Ground state of a quantum tree with five Dirichlet ends

The wires are BD, DE, DG, IO of length 1; EH, GJ, HI, EO, GO, HO, IO of length 2; AB, BC, EF of length 3. On each, the Hamiltonian is −d²/dx². At an end marked O, ψ = 0. At the vertices A to J, ψ is continuous and its outgoing slopes add up to zero. Bound the lowest level λ₁.

Bounds are rounded outwards (lower ones down, upper ones up), and the tabulated energies are rounded up. Gaps come from the printed bounds.

The total length is 27, and cutting AB, BC, BD, EF or GJ would isolate a part from O, so rearrangement onto an interval with one free end gives λ₁ ≥ π²/2916 ≥ 0.00338.

The torsion function w solves −w″ = 1. Its vertex values, named after the vertices, obey Σ(own − neighbour's)/ℓ = Σℓ/2, summed over a vertex's wires, of lengths ℓ:

2A − 2B = 9
−2A + 10B − 2C − 6D = 21
−2B + 2C = 9
−2B + 6D − 2E − 2G = 3
−6D + 14E − 2F − 3H = 24
−2E + 2F = 9
−2D + 4G − J = 5
−E + 3H − I = 6
−H + 4I = 5
−G + J = 2

So (A, B, C, D, E, F, G, H, I, J) = (2724, 2301, 2724, 1690, 1282, 1705, 1346, 714, 296, 1534)/94.

wire | ℓ | w, with x from the first end | maximum | ∫w | ∫w²
AB | 3 | 1362/47 − x²/2 | 1362/47 at A | 82.436 | 2270.64
BC | 3 | 2301/94 + 3x − x²/2 | 1362/47 at C | 82.436 | 2270.64
BD | 1 | 2301/94 − 6x − x²/2 | 24.48 at B | 21.312 | 457.73
DE | 1 | 845/47 − 361x/94 − x²/2 | 845/47 at D | 15.892 | 254.12
DG | 1 | 845/47 − 297x/94 − x²/2 | 845/47 at D | 16.232 | 264.60
EF | 3 | 641/47 + 3x − x²/2 | 18.14 at F | 2346/47 | 835.90
EH | 2 | 641/47 − 95x/47 − x²/2 | 641/47 at E | 21.901 | 245.95
GJ | 2 | 673/47 + 2x − x²/2 | 767/47 at J | 31.305 | 490.71
HI | 2 | 357/47 − 115x/94 − x²/2 | 357/47 at H | 11.411 | 68.45
EO | 2 | 641/47 − 547x/94 − x²/2 | 641/47 at E | 14.305 | 133.36
GO | 2 | 673/47 − 579x/94 − x²/2 | 673/47 at G | 14.986 | 146.50
HO | 2 | 357/47 − 263x/94 − x²/2 | 357/47 at H | 8.262 | 43.79
IO | 1 | 148/47 − 249x/94 − x²/2 | 148/47 at I | 1.658 | 3.58
IO | 2 | 148/47 − 27x/47 − x²/2 | 148/47 at I | 3.816 | 8.98

For a positive function, the least value of −w″/w is a lower bound (Barta), so λ₁ ≥ 1/max w ≥ 0.03450. As a trial state, w gives λ₁ ≤ ∫w/∫w² ≈ 375.87/7495.0, at most 0.05015.

A bound on λ₂ comes from the trace of the Green function. Between vertices it is the inverse R of the conductance matrix, and 47R has the lower triangle

A: 248
B: 107 107
C: 107 107 248
D: 60 60 60 60
E: 33 33 33 33 44
F: 33 33 33 33 44 185
G: 40 40 40 40 22 22 58
H: 12 12 12 12 16 16 8 40
I: 3 3 3 3 4 4 2 10 26
J: 40 40 40 40 22 22 58 8 2 152

Setting ψ = 0 at all vertices lowers no level, and reduces Σ1/λₙ by T = Σℓ(Rᵤᵤ + Rᵤᵥ + Rᵥᵥ)/3 = (1386 + 1386 + 227 + 137 + 158 + 819 + 200 + 536 + 152 + 88 + 116 + 80 + 26 + 52)/141 = 5363/141. It leaves the lowest levels π²/9 and π²/9. So 1/λ₁ ≤ T + 9/π², or λ₁ ≥ 0.02567, and 1/λ₂ ≤ T + 18/π² − 1/0.05015, or λ₂ ≥ 0.0502. That barely clears 0.05015.

Grounding one more vertex (ψ = 0 there) gives a lowest level of at most λ₂. The new torsion function peaks at 16.48 for A, 10.59 for B, 16.48 for C, 11 for D, 75/4 for E, 25.74 for F, 554/29 for G, 267/10 for H, 372/13 for I and 469/19 for J. With B grounded it has A = 9/2, C = 9/2, D = 455/107, E = 1303/214, F = 1133/107, G = 553/107, H = 519/107, I = 527/214, J = 767/107 and peaks at F, so Barta gives λ₂ ≥ 0.0944.

The energy of w is 375.87/7495.0 ≈ 0.050149, and its variance is 27/7495.0 − 0.050149² ≈ 0.0010875. Temple's bound is 0.050149 − 0.0010875/(0.0944 − 0.050149), so λ₁ ≥ 0.02557, no better than Barta's 0.03450. Each further step solves −v″ = w and replaces w by v. The table gives its energy and variance, and Temple's bound both with λ₂ ≥ 0.0944 and with λ₂ ≥ 0.159, which an exact count of levels proves.

step | upper | variance | lower, with 0.0944 | with 0.159 | smaller gap/upper | time so far
1 | 0.05015 | 0.0010875 | 0.02557 | 0.04015 | 20% | <1 ms
2 | 0.046906 | 2.67×10⁻⁵ | 0.04634 | 0.04666 | 0.52% | 2 ms
3 | 0.04672141 | 1.85×10⁻⁶ | 0.046682 | 0.046704 | 0.037% | 4 ms
4 | 0.04670688 | 1.52×10⁻⁷ | 0.0467036 | 0.0467055 | 0.0030% | 6 ms